Second-order bounds on the kinetic energy of HBF

HBF lies in the yz plane, with z pointing from B to F and H on the +y side. It has B–H = 1.22 Å, B–F = 1.30 Å and ∠HBF = 121°. Ĥ is the Coulomb Hamiltonian of 9 electrons (6 more are frozen) in 8 orbitals: 4a′² 5a′² 1a″² 6a′² 7a′¹ of Hartree–Fock (ROHF) in cc-pVDZ, and the 3 virtual combinations closest to the STO-3G space. Its rounded integrals define a finite-basis problem, not the continuum one. Energies are in Eh, with totals counted from E(ROHF) = −124.683 Eh. The spin-averaged Fock levels are 4a′ −0.801 (81% on F), 5a′ −0.709 (85% on F), 1a″ −0.689 (91% on F), 6a′ −0.580 (46% on H), 7a′ −0.115 (90% on B), 2a″ 0.220 (91% on B), 8a′ 0.607 (63% on B) and 9a′ 0.673 (65% on B). Percentages are uncertified weights of orbitals on atoms and, below, of vectors in excitations i → a of the ROHF determinant (only the largest are listed).

ψ is the lowest of 1204 ²A′ states (in Cs), and A is the kinetic energy, ½Σp² over the 9 active electrons (in Eh). Operators are projected on these states. Enclose ⟨A⟩ in ψ with a width quadratic in the error of the trial states φ: configuration interaction truncated by excitation rank. A sharp floor under the second level may be used. Bounds are rounded outwards. Widths are taken from the printed bounds; other table entries, intermediate steps and diagnostics use unrounded values.

As exceptions, shares of the width and ratios quoted in the text come from the printed numbers. The bound s on the sine of φ's angle to ψ is rounded up.

The one-electron matrix of A has the rounded eigenvalues 0.69, 0.88, 1.08, 1.85, 2.36, 3.47 (×2), 4.35. Filling the unrounded ones from either end with 5 up spins and 4 down spins gives A₋ = 11.3 ≤ A ≤ A₊ = 29.2. The second ²A′ level (85% 6a′ → 7a′), rounded down, is β = 0.286. A verified Cholesky factorization of Ĥ − β plus a rank-one term proves that only ψ lies below it (this step needs the whole matrix, and is not timed below). Let E and a be the means in φ, r = (Ĥ − E)φ, σ = ‖r‖ and f = (A − a)φ. By Temple and Eckart, the sine of φ's angle to ψ is at most s = σ/√(σ² + (β − E)²).

For x ⊥ φ, subtracting [Ĥ, |x⟩⟨φ| − |φ⟩⟨x|] from A leaves ⟨A⟩ unchanged since ψ is an eigenstate (the hypervirial theorem). In φ, the mean becomes a′ = a − 2⟨r, x⟩ and the spread ρ = ‖f − Kx‖, where K is Ĥ − E projected off φ. Splitting ψ along and across φ then puts ⟨A⟩ between a′ ∓ 2sρ + s²(A∓ − a′ ∓ 2σ‖x‖), and solving Kx ≈ f removes the term linear in s.

CISDTQ has E = −0.0407 and σ = 0.01073, so s = 0.01073/√(0.01073² + 0.3267²) ≈ 0.0329. It has a = 20.6085, ‖f‖ = 2.070 and ⟨r, f⟩ = −0.000216. On f, K has mean 0.98672 and root mean square 1.0671, so the best multiple is x = (0.98672/1.0671²) f = 0.866 f, with ρ = 2.070×√(1 − (0.98672/1.0671)²) ≈ 0.788. With x minimizing ρ among m vectors f, Kf, …:
m | ms | ρ | ‖x‖ | a′ | 2sρ | lower | upper
0 | – | 2.07 | 0 | 20.6085 | 0.136 | 20.46 | 20.76
1 | 3 | 0.788 | 1.79 | 20.6089 | 0.0518 | 20.54 | 20.67
2 | 6 | 0.418 | 2.22 | 20.6086 | 0.0274 | 20.571 | 20.646
4 | 10 | 0.227 | 2.43 | 20.6086 | 0.0149 | 20.583 | 20.633
8 | 15 | 0.0438 | 2.58 | 20.6086 | 0.00288 | 20.595 | 20.621
16 | 21 | 0.00250 | 2.60 | 20.6086 | 0.000164 | 20.598 | 20.619
32 | 33 | 3.22×10⁻⁶ | 2.60 | 20.6086 | 2.12×10⁻⁷ | 20.598 | 20.618

At m = 16 the bounds are 20.6086 − 0.000164 − 0.00108×(9.31 + 0.056) and 20.6086 + 0.000164 + 0.00108×(8.59 + 0.056). The two terms in ρ are then 1.6% of the width, against 91% at m = 0. The last x is 58% 1a″ → 2a″, 12% 6a′ → 8a′ and 11% 5a′ → 7a′, and its largest contributions to a′ − a are 5.0×10⁻⁵ (4a′² 1a″ 6a′² → 2a″ 8a′² 9a′²), 2.4×10⁻⁵ (4a′ 5a′ 1a″ 6a′² → 7a′ 2a″ 8a′² 9a′) and 2.4×10⁻⁵ (4a′ 1a″² 6a′² → 2a″² 8a′² 9a′).

Diagonalization gives 20.60864, from which these errors are counted. Each row uses the first m within 15% of its best width, and the last column divides its width by 0.125, the distance from ROHF's 20.734 to the uncertified true 20.609 (A₋ or A₊ marks a bound no better than that):
φ | dimension | σ | s | error of a | of the last a′ | width at m = 0 | m used | lower | upper | relative width
ROHF | 1 | 0.261 | 0.674 | 0.13 | −0.069 | 15 | 2 | 14 | 26 | 96
CIS | 20 | 0.260 | 0.673 | 0.12 | −0.067 | 15 | 2 | 14 | 26 | 96
CISD | 148 | 0.0832 | 0.249 | −0.018 | −0.0010 | 3.3 | 8 | 19.9 | 21.2 | 10
CISDT | 504 | 0.0360 | 0.110 | 0.0016 | −0.00036 | 1.2 | 8 | 20.48 | 20.73 | 2.0
CISDTQ | 936 | 0.0107 | 0.0329 | −0.00016 | −5.2×10⁻⁶ | 0.30 | 16 | 20.598 | 20.619 | 0.17
CISDTQ5 | 1154 | 0.00122 | 0.00373 | 4.7×10⁻⁶ | <10⁻⁸ | 0.032 | 16 | 20.60849 | 20.60878 | 0.0023

From CIS to CISDTQ5, s falls 180-fold, the plain width 470-fold and the corrected one 41000-fold. The ROHF value, 20.733906, is first excluded by CISDT, and CISDTQ5 proves that correlation in this space lowers ⟨A⟩ by 0.12512 to 0.12542 Eh. Of the uncertified shift, −0.125, changes of occupation (chiefly 1a″ −0.013, 6a′ −0.022, 2a″ +0.020, 8a′ +0.018 and 9a′ +0.014) supply 0.009. The other −0.134 is off-diagonal, A_pq times the density matrix, with its largest terms from 1a″–2a″ (2×1.01×(−0.0519) ≈ −0.10) and 5a′–7a′ (2×0.592×(−0.0153) ≈ −0.018).

Changing ∠HBF from 121°, with new orbitals, CISDTQ5 gives:
∠HBF | ROHF | range | s | m | ρ | a′ | lower | upper
90° | 20.85 | [11.3, 29.3] | 0.0047 | 16 | 0.0017 | 20.71694 | 20.71671 | 20.71715
140° | 20.7 | [11.3, 29.2] | 0.0035 | 16 | 0.0020 | 20.58052 | 20.58039 | 20.58064
160° | 20.68 | [11.2, 29.4] | 0.0047 | 32 | 6.0×10⁻⁶ | 20.55555 | 20.55535 | 20.55575

So ⟨A⟩ falls at each step from 90° to 160°.